Barta bounds for the odd (0,0) level of charges 5 and 2 in a plane at R = 2

An electron in ℝ² has H = −½Δ − 5/r_A − 2/r_B in atomic units, with A and B fixed 2 apart. With ξ = (r_A+r_B)/2 and η = (r_B−r_A)/2, the odd (0,0) state is y f(ξ)g(η), y being the coordinate across the axis, where f has no node and g has no node. We enclose its energy E without any integral.

Bounds are rounded outwards (lower ones down, upper ones up). Gaps come from the printed bounds.

The atomic ψ = y exp(−(10/3)r_A) has Hψ/ψ = −50/9 − 2/r_B, which has no floor. With both cusps, y exp(−(10/3)r_A − (4/3)r_B) has Hψ/ψ = −58/9 − (40/9)cos θ, where AB subtends θ at the electron, so −98/9 ≤ E ≤ −2.

For E = −(1/2)p², 2r_Ar_B(H−E) acts on fg as the sum of
X = −(ξ²−1)∂² − 3ξ∂ + p²(ξ²−1) − 14ξ and Y = −(1−η²)∂² + 3η∂ + p²(1−η²) − 6η.
X's lowest eigenvalue α and Y's lowest β grow with p and cancel at this level, so α + β ≥ 0 at some p proves E ≥ −(1/2)p². By Barta's inequality they lie within the ranges of Xf/f and Yg/g for positive trial functions.

From below, take p = 3.635, t = (ξ−1)/(ξ+1) in [0,1), and f = (ξ+1)^(0.43) e^(−3.635ξ)h(t). Then Xf/f has the term (7.27×1.93 − 14)ξ ≥ 0.0311, and the rest is −3.7711 − 0.3999t − [t(1−t)²h″ + (1.5 − 15.68t − 0.36t²)h′]/h. Put h = exp(∫v dt) with v = 0.03. That makes the rest
−3.8161 + 0.0696t + 0.0126t² − 0.0009t³,
which runs from −3.8161 at t = 0 to −3.7348 at 1. Adding the ξ term's 0.0311, α ≥ −3.785.
Put g = exp(∫v dη) with v = 2.59 + 1.27η − 0.59η². Then Yg/g = 13.2132 − 6η − 13.2132η² − (1−η²)(7.9781 + 5.3986η − 1.4433η² − 1.4986η³ + 0.3481η⁴) + 3η(2.59 + 1.27η − 0.59η²)
= 5.2351 − 3.6286η + 0.0182η² + 5.1272η³ − 1.7914η⁴ − 1.4986η⁵ + 0.3481η⁶,
whose turning and end values are 3.8100 at η = −1, 6.3632 at −0.46, 3.8215 at 0.69, 3.8468 at 0.89 and 3.8100 at 1. So β ≥ 3.810, α + β ≥ 0.025, and E ≥ −(1/2)(3.635)² ≥ −6.607. Here and below, coefficients are shown rounded, but each step and value uses the exact ones.

From above, take p = 3.615, and f = (ξ+1)^(0.436) e^(−3.615ξ)h(t). Then Xf/f has the term (7.23×1.936 − 14)ξ ≤ −0.00272, and the rest is −3.8063 − 0.4081t − [t(1−t)²h″ + (1.5 − 15.588t − 0.372t²)h′]/h. Put h = exp(∫v dt) with v = 0.026. That makes the rest
−3.8453 − 0.0035t + 0.0110t² − 0.0007t³,
whose turning and end values are −3.8453 at t = 0, −3.8456 at 0.16 and −3.8384 at 1. Adding the ξ term's −0.00272, α ≤ −3.841.
Put g = exp(∫v dη) with v = 2.992 + 0.408η − 0.125η². Then Yg/g = 13.0682 − 6η − 13.0682η² − (1−η²)(9.3601 + 2.1915η − 0.5815η² − 0.102η³ + 0.0156η⁴) + 3η(2.992 + 0.408η − 0.125η²)
= 3.7082 + 0.7845η − 1.9026η² + 1.9185η³ − 0.5972η⁴ − 0.102η⁵ + 0.0156η⁶,
whose turning and end values are −1.3770 at η = −1, 3.8245 at 0.45, 3.8237 at 0.61, 3.8280 at 0.90 and 3.8250 at 1. So β ≤ 3.828, α + β ≤ −0.013, and E ≤ −(1/2)(3.615)² ≤ −6.534.

At p = 3.635, α's floor −3.785 becomes −4.14 without the coefficient 0.03. At p = 3.635, β's floor 3.810 becomes −3.96 without the coefficient 2.59, 0.00 without the coefficient 1.27 and 2.04 without the coefficient −0.59. Without (ξ+1)^(0.43), Xf/f would fall like −3.095ξ and give no bound.

Tuning p and the polynomials in the two exponents, of the listed degrees in t and η, gives these bounds on E. It starts from a fit to the finite-difference results below. The slack is how far the floors lie under α and β at the true p.
degrees | lower | upper | gap/(−E) | slack under α, β | time
0, 0 | −20.9 | −3.3 | 269% | 0.4, 10 | 3 ms
0, 1 | −10.9 | −6.4 | 69% | 0.4, 4 | 20 ms
1, 2 | −6.78 | −6.53 | 3.8% | 5×10⁻⁵, 0.4 | 50 ms
1, 3 | −6.581 | −6.545 | 0.55% | 5×10⁻⁵, 0.06 | 70 ms
2, 4 | −6.5521 | −6.5474 | 0.072% | 1×10⁻⁶, 0.007 | 90 ms
3, 6 | −6.54814 | −6.54797 | 0.0026% | <10⁻⁶, 0.0002 | 0.1 s
4, 8 | −6.548112 | −6.548013 | 0.0015% | <10⁻⁶, 0.0001 | 0.2 s

Finite differences, uncertified, give E ≈ −6.54804 and α = −β ≈ −3.834. At degree 3, the best Yg/g touches its floor at −1.00 (weight 0.01), 0.68 (weight 0.67) and 1.00 (weight 0.32), the weights being the Lagrange multipliers of the search for the highest floor. As a distribution these have ⟨η⟩ = 0.77 and ⟨η²⟩ = 0.64, against the true 0.78 and 0.64.